Spectral gap of a quantum graph with 14 vertices and 21 wires

The wires are AB, AC, AG, BC, BG, CD, CF, DE, DG, EF, EG, FH, FI, HJ, HK, HL, IJ, IM, JL, KL, KN of length 1. The Hamiltonian is −d²/dx², with ψ continuous and outgoing slopes that add up to zero at each vertex, so λ₁ = 0. Bound the gap λ₂. Does deleting a wire raise it or lower it?

Bounds are rounded outwards (lower ones down, upper ones up). Percentages and ratios come from the printed bounds.

Cutting IM or KN disconnects the graph, so rearrangement compares it only with an interval of the same length 21 (Nicaise): λ₂ ≥ π²/441 ≥ 0.0223.

From above, take ψ linear on each wire, with A = −9, B = −9, C = −7, D = −8, E = −6, F = 0, G = −9, H = 8, I = 5, J = 9, K = 11, L = 10, M = 6, N = 12.

wire | ℓ | ∫ψ′² | ∫ψ | ∫ψ²
AB | 1 | 0 | −9 | 81
AC | 1 | 4 | −8 | 193/3
AG | 1 | 0 | −9 | 81
BC | 1 | 4 | −8 | 193/3
BG | 1 | 0 | −9 | 81
CD | 1 | 1 | −15/2 | 169/3
CF | 1 | 49 | −7/2 | 49/3
DE | 1 | 4 | −7 | 148/3
DG | 1 | 1 | −17/2 | 217/3
EF | 1 | 36 | −3 | 12
EG | 1 | 9 | −15/2 | 57
FH | 1 | 64 | 4 | 64/3
FI | 1 | 25 | 5/2 | 25/3
HJ | 1 | 1 | 17/2 | 217/3
HK | 1 | 9 | 19/2 | 91
HL | 1 | 4 | 9 | 244/3
IJ | 1 | 16 | 7 | 151/3
IM | 1 | 1 | 11/2 | 91/3
JL | 1 | 1 | 19/2 | 271/3
KL | 1 | 1 | 21/2 | 331/3
KN | 1 | 1 | 23/2 | 397/3
all | 21 | 231 | −5/2 | 1323

With its mean removed, λ₂ ≤ 231/(1323 − (−5/2)²/21) = 19404/111107 ≤ 0.1747.

On all such functions, ∫ψ′² − 0.15∫ψ² has the diagonal (2.85, 2.85, 3.8, 2.85, 2.85, 3.8, 3.8, 3.8, 2.85, 2.85, 2.85, 2.85, 0.95, 0.95) and the off-diagonals −1.025 for ℓ = 1. Of its pivots 2.85, 2.48, 2.65, 2.45, 2.42, 2.75, −0.649, 3.89, 2.94, 2.24, 2.55, 1.02, 0.495, 0.171, one is negative, so these functions' gap exceeds 0.15. The rest of a general ψ vanishes at the vertices, adds its energy without a cross term, and costs at least π². By Cauchy–Schwarz, 1/λ₂ ≤ 1/0.15 + 1/π², so λ₂ ≥ 0.1477. Dividing the wires into equal elements, the same two arguments give:

length | nodes | lower | upper | width/upper | time
1 | 14 | 0.1703 | 0.1734 | 1.8% | 2 ms
1/2 | 35 | 0.17076 | 0.17151 | 0.44% | 3 ms
1/4 | 77 | 0.17086 | 0.17105 | 0.11% | 6 ms
1/8 | 161 | 0.170888 | 0.170936 | 0.028% | 20 ms

On a wire of length ℓ, a solution of energy k² is fixed by its end values, which allows an exact count. The number of levels below k² is Σ⌊kℓ/π⌋ plus the number of negative Gaussian pivots of the vertex matrix with diagonal Σ cot kℓ and off-diagonals −1/sin kℓ.

Here every kℓ is below π, so only the pivots count.

k | pivots, A to N | count
0.41339 | 6.84, 5.93, 6.27, 5.85, 5.78, 6.50, −2.27, 9.09, 6.81, 5.24, 6.07, 2.11, 1.02, 0.00013 | 1
0.4134 | 6.84, 5.93, 6.27, 5.85, 5.78, 6.50, −2.27, 9.09, 6.81, 5.24, 6.07, 2.11, 1.02, −5.7×10⁻⁵ | 2

The count alone gives 0.1708912 ≤ λ₂ ≤ 0.1708996, and its lower bound is 7.7 times the first one.

Deleting a wire removes both a connection and some length. The same count is repeated for each wire that lies on a loop.

deleted | trial ψ at its vertices | new λ₂ ≥ | new λ₂ ≤ | change of midpoint
FH | 0, 8 | 0.083743 | 0.083745 | −51%
CF | −7, 0 | 0.10185 | 0.10186 | −40%
EF | −6, 0 | 0.11444 | 0.11445 | −33%
FI | 0, 5 | 0.11668 | 0.11669 | −32%
IJ | 5, 9 | 0.14297 | 0.14298 | −16%
EG | −6, −9 | 0.16532 | 0.16533 | −3.3%
HK | 8, 11 | 0.16796 | 0.16797 | −1.7%
AC | −9, −7 | 0.17396 | 0.17397 | +1.8%
BC | −9, −7 | 0.17396 | 0.17397 | +1.8%
DE | −8, −6 | 0.17113 | 0.17114 | +0.14%
HL | 8, 10 | 0.17746 | 0.17747 | +3.8%
CD | −7, −8 | 0.17729 | 0.17731 | +3.7%
DG | −8, −9 | 0.17908 | 0.17909 | +4.8%
HJ | 8, 9 | 0.18062 | 0.18063 | +5.7%
JL | 9, 10 | 0.17824 | 0.17825 | +4.3%
KL | 11, 10 | 0.18550 | 0.18551 | +8.5%
AB | −9, −9 | 0.18197 | 0.18198 | +6.5%
AG | −9, −9 | 0.18164 | 0.18165 | +6.3%
BG | −9, −9 | 0.18164 | 0.18165 | +6.3%

Among these, the largest rise is 8.5%, for KL, and the largest fall is 51%, for FH.